Bose–Hubbard model on the diamond lattice at filling 1

Each site of the infinite diamond lattice holds any number of bosons, n = b†b. A site has 4 neighbours.
H = −Σ_⟨ij⟩ K_ij + Σ u_i, with K_ij = b_i†b_j + h.c. and u = (3/2)n(n − 1).
Bound e, the lowest energy per site at mean density ⟨n⟩ = 1.

Bounds and percentage ranges are rounded outwards (lower ends down, upper ends up). Gaps and other percentages come from the printed numbers.

Anderson's bound writes H as a sum of overlapping cluster Hamiltonians h, each at least its lowest level. A chemical potential handles the density: replacing u by v = u + 1.3n shifts e by 1.3. Each h conserves N = Σ n, so small N can be diagonalized (levels at or near the minimum are rounded down, to certified floors). For the tail of large N, h is bounded by a sum of one-site floors, since ±K_ij ≤ n_i + n_j.
A bond has h = −K₁₂ + ¼(v₁ + v₂). On |1, 1⟩, |2, 0⟩ (symmetrized) it is [0.65, −2; −2, 1.4]. For N = 0…4 the lowest levels are 0, −0.675, −1.0099, −0.987, −0.602. For whole n the floor is 0.375n² − 1.05n ≥ 0.7n − 2 on each end, so h ≥ 0.7N − 4, which is at least −0.5 from N = 5 on. So e ≥ −1.3 + 2 × (−1.0099) ≥ −3.320.

For the star of bonds around a site, let h be 0.59u + 0.75n at the centre, plus the mean of 0.41u + 1.15n − 2K over its 4 neighbours. For N = 0…10 the lowest levels are 0, −0.508, −0.82, −1.01, −1.1004, −1.1012, −1.017, −0.851, −0.604, −0.279, 0.125. For whole n the floor is 0.885n² − 2.135n ≥ 0.41n − 1.66 on the centre and 0.15375n² − 0.36625n ≥ 0.41n − 0.945 on each of 4 tips, so h ≥ 0.41N − 5.44, which is at least −0.93 from N = 11 on. The stars add up to H with u replaced by u + 1.9n, so e ≥ −1.9 − 1.1012 ≥ −3.002.

Trial states bound e from above. The best Gutzwiller product of one-site states that was found has probabilities P(0), P(1), … ≈ 0.282, 0.476, 0.205, 0.034, 0.003, <0.001, … with |⟨b⟩| = 0.97. From its unrounded amplitudes, on-site energy 0.976 and hopping −3.793 give e ≤ −2.817. Products of clusters of 2 sites, holding 1/4 of the bonds, give −2.825. Those of 4 sites, holding 3/8 of the bonds, give −2.830.

In the table, a cluster's bonds first have equal weights within a class, each with its share of its ends. Then each u, n and bond gets its own weight. The chemical potential is optimized for every entry. Sectors up to the listed N are certified one by one, on symmetric states, which hold the lowest level by Perron–Frobenius. A double star is a bond and every bond that touches it. Gaps from the reweighted bounds to −2.830 are relative to T = 3.79, the size of the hopping energy in the cluster product.
clusters | sites | N ≤ | states in the largest sector | e ≥ (equal) | e ≥ (reweighted) | gap | seconds
bonds | 2 | 24 | 13 | −3.320 | −3.320 | 13% | 0.07
stars | 5 | 13 | 194 | −3.005 | −3.002 | 4.5% | 0.2
hexagons | 6 | 15 | 1353 | −3.006 | −3.006 | 4.6% | 0.3
double stars | 8 | 19 | 20449 | −2.958 | −2.945 | 3.0% | 3

Once averaged over the lattice's symmetries, a state has the same ⟨n⟩, ⟨u⟩ and ⟨K⟩ throughout each class, and reweighting exploits that. The optimum of the equally weighted double stars has these uncertified averages:
part | averages | its best share of the class's u or K
α: 2 sites of degree 4 | ⟨n⟩ = 1.00, ⟨u⟩ = 0.897 | 0.70
β: 6 sites of degree 1 | ⟨n⟩ = 1.00, ⟨u⟩ = 0.831 | 0.30
1 bond α–α | ⟨K⟩ = 1.85 | 0.30
6 bonds α–β | ⟨K⟩ = 1.92 | 0.70
After reweighting, ⟨u⟩ = 0.881 on sites and ⟨K⟩ = 1.91 on bonds. Leaving the weights of n, of u or of the bonds unoptimized gives −2.945, −2.952 or −2.956. With all weights free, also making equivalent sites agree on every P(n) up to n = 4 adds nothing visible. At the reweighted optimum (−2.945) the 8-site cluster has N = 8, and P(n) ≈ 0.263, 0.503, 0.206, 0.027, 0.001, <0.001, … on a site of degree 4, against 0.279, 0.480, 0.205, 0.033, 0.003, <0.001, … in the cluster product. Thus −2.945 ≤ e ≤ −2.830, and the Gutzwiller bound is too high by 0.34% to 3.4% of T.

With the hopping scaled by s, using reweighted stars:
s | e ≥ | Gutzwiller e ≤ | its largest |⟨b⟩|
1/4 | −0.315 | −0.201 | 0.80
1/2 | −1.129 | −0.983 | 0.93
3/4 | −2.049 | −1.880 | 0.96
5/4 | −3.970 | −3.773 | 0.98
3/2 | −4.948 | −4.740 | 0.99
2 | −6.917 | −6.695 | 0.99
As e is concave in s, the true hopping energy at s = 1 is at least (−6.917 + 2.83)/1 = −4.087 and at most (−2.83 + 1.129)/0.5 = −3.402.